The equation of state of the Hubbard model with correlated hopping on the Lieb lattice

Spin-½ electrons move on an infinite two-dimensional lattice with sites A, B and C in each cell. Each cell's bonds, with the far end's cell offset in brackets, are A–B, A–C, B–A(1,0), C–A(0,1). Coordination numbers are 4 for A, and 2 for B and C.

  H = Σ_bonds [−t T_ij + κ(X_ij + X_ji)] + Σ_sites U d_i,

with T_ij = Σ_σ (c†_iσ c_jσ + h.c.), n_i = n_i↑ + n_i↓, d_i = n_i↑ n_i↓ and X_ij = Σ_σ (c†_iσ c_jσ + h.c.) n_i,−σ. Here t = 1, κ = −0.5 and U = 12. Let e(n) be the ground-state energy per site at n electrons per site. What do bounds on it prove about the chemical potential, the charge gap at n = 2/3 and phase separation?

Bounds are rounded outwards (lower ones down, upper ones up), the lines' intercepts down and trial values Φ up. Percentages come from the printed numbers.

Lower bounds come from Anderson's argument. In a symmetry-averaged state equivalent terms have equal means, so one cell of H − μ Σ n_i has the same mean as any cluster operator h with the same total coefficient for each type of term. That mean is at least the lowest level of h over all particle numbers. The equivalent sites are B ~ C. The coefficients are optimized on the sites B01 C10 A11 B11, and then on A01 B01 A10 C10 A11 B11 C11 A12, there with T_ij and S_i·S_j allowed on further pairs (S_i the spin at i), in 17 s a point. Sites are named by position, so B10 is site B of cell (1,0). Upper bounds are from mean-field states or strips in matrix-product states of bond dimension up to 64. The gap between the two is given relative to the energy that the upper bound gains over uncorrelated sites, filled at random so as to minimize just the on-site terms.

At n = 2/3, with sites numbered from 1 as listed, the coefficients on four sites, at μ = 0.54, round to
  h = −4(T_13 + T_23 + T_34)/3 − 2(X_31 + X_32 + X_34)/3 − 2(X_13 + X_23 + X_43)/3 + 12 d_3 + 24(d_1 + d_2 + d_4)/3 − 0.54 n_3 − 1.08(n_1 + n_2 + n_4)/3.
With 0, 1, 2, … electrons the lowest levels are about 0.00, −2.76, −4.820, −4.822, −4.47, 1.45, 8.32, 18.21, 32.76. The proved minimum gives e ≥ [−4.8222 + 0.54 × 2]/3 ≥ −1.248.

The table's other lower bounds, including all those on 8 sites, come from separate certificates that are not shown. Unless stated otherwise, what follows uses the better lower bound in each row. Each certificate holds at every density, as a line of slope μ below e(n).
n | lower bound, 4 sites | lower bound, 8 sites | upper bound | uncorrelated sites | gap | the better bound's line
1/3 | −0.903 | −0.805 | −0.678 | 0 | 19% | −0.291 − 1.543n
2/3 | −1.248 | −1.015 | −0.810 | 0 | 25% | −1.291 + 0.414n
1 | −0.941 | −0.613 | −0.495 | 0 | 24% | −5.11 + 4.497n
4/3 | 2.068 | 2.355 | 2.653 | 4.000 | 22% | −12.301 + 10.992n
5/3 | 6.319 | 6.523 | 6.723 | 8.000 | 16% | −17.196 + 14.231n
Exactly, e(0) = 0 and e(2) = 12.

Since e is convex, its slopes on either side of n lie between those of any chords to a lower and a higher density. The best chords give:
  n = 1/3: μ ≥ (−0.805 − 0)/(1/3) ≥ −2.42 and μ ≤ (−0.810 + 0.805)/(1/3) ≤ −0.01
  n = 2/3: μ ≥ (−1.015 + 0.678)/(1/3) ≥ −1.02 and μ ≤ (−0.495 + 1.015)/(1/3) ≤ 1.56
  n = 1: μ ≥ (−0.613 + 0.810)/(1/3) ≥ 0.59 and μ ≤ (2.653 + 0.613)/(1/3) ≤ 9.80
  n = 4/3: μ ≥ (2.355 + 0.495)/(1/3) ≥ 8.55 and μ ≤ (6.723 − 2.355)/(1/3) ≤ 13.11
  n = 5/3: μ ≥ (6.523 − 2.653)/(1/3) ≥ 11.61 and μ ≤ (12 − 6.523)/(1/3) ≤ 16.44
The charge gap at n = 2/3, the jump of the slope, is at most 1.56 + 1.02 = 2.58. Chords cannot show that it is positive.

If two densities coexist, e is linear between them. That rules out these pairs, and any that enclose them:
  0 and 2/3: mixed with weights 1/2 and 1/2, they have energy at least −0.508, but e(1/3) ≤ −0.678;
  1/3 and 1: mixed with weights 1/2 and 1/2, they have energy at least −0.709, but e(2/3) ≤ −0.810;
  2/3 and 4/3: mixed with weights 1/2 and 1/2, they have energy at least 0.670, but e(1) ≤ −0.495;
  1 and 5/3: mixed with weights 1/2 and 1/2, they have energy at least 2.955, but e(4/3) ≤ 2.653;
  4/3 and 2: mixed with weights 1/2 and 1/2, they have energy at least 7.177, but e(5/3) ≤ 6.723.

At a given μ the density minimizes e − μn. A line a + sn and a trial value Φ of e − μn then require a + (s − μ)n ≤ Φ.
  At μ = 1.5 the state with n = 1 reaches −1.995, so n ≥ (−1.995 + 1.291)/(0.414 − 1.5) ≥ 0.64 and n ≤ (−1.995 + 5.110)/(4.497 − 1.5) ≤ 1.04.
  At μ = 5 the state with n = 1 reaches −5.495, so n ≥ (−5.495 + 1.291)/(0.414 − 5) ≥ 0.91 and n ≤ (−5.495 + 12.301)/(10.992 − 5) ≤ 1.14.
  At μ = 8 the state with n = 1 reaches −8.495, so n ≥ (−8.495 + 5.110)/(4.497 − 8) ≥ 0.96 and n ≤ (−8.495 + 12.301)/(10.992 − 8) ≤ 1.28.
  At μ = 11 the state with n = 4/3 reaches −12.013, so n ≥ (−12.013 + 5.110)/(4.497 − 11) ≥ 1.06 and n ≤ (−12.013 + 17.196)/(14.231 − 11) ≤ 1.61.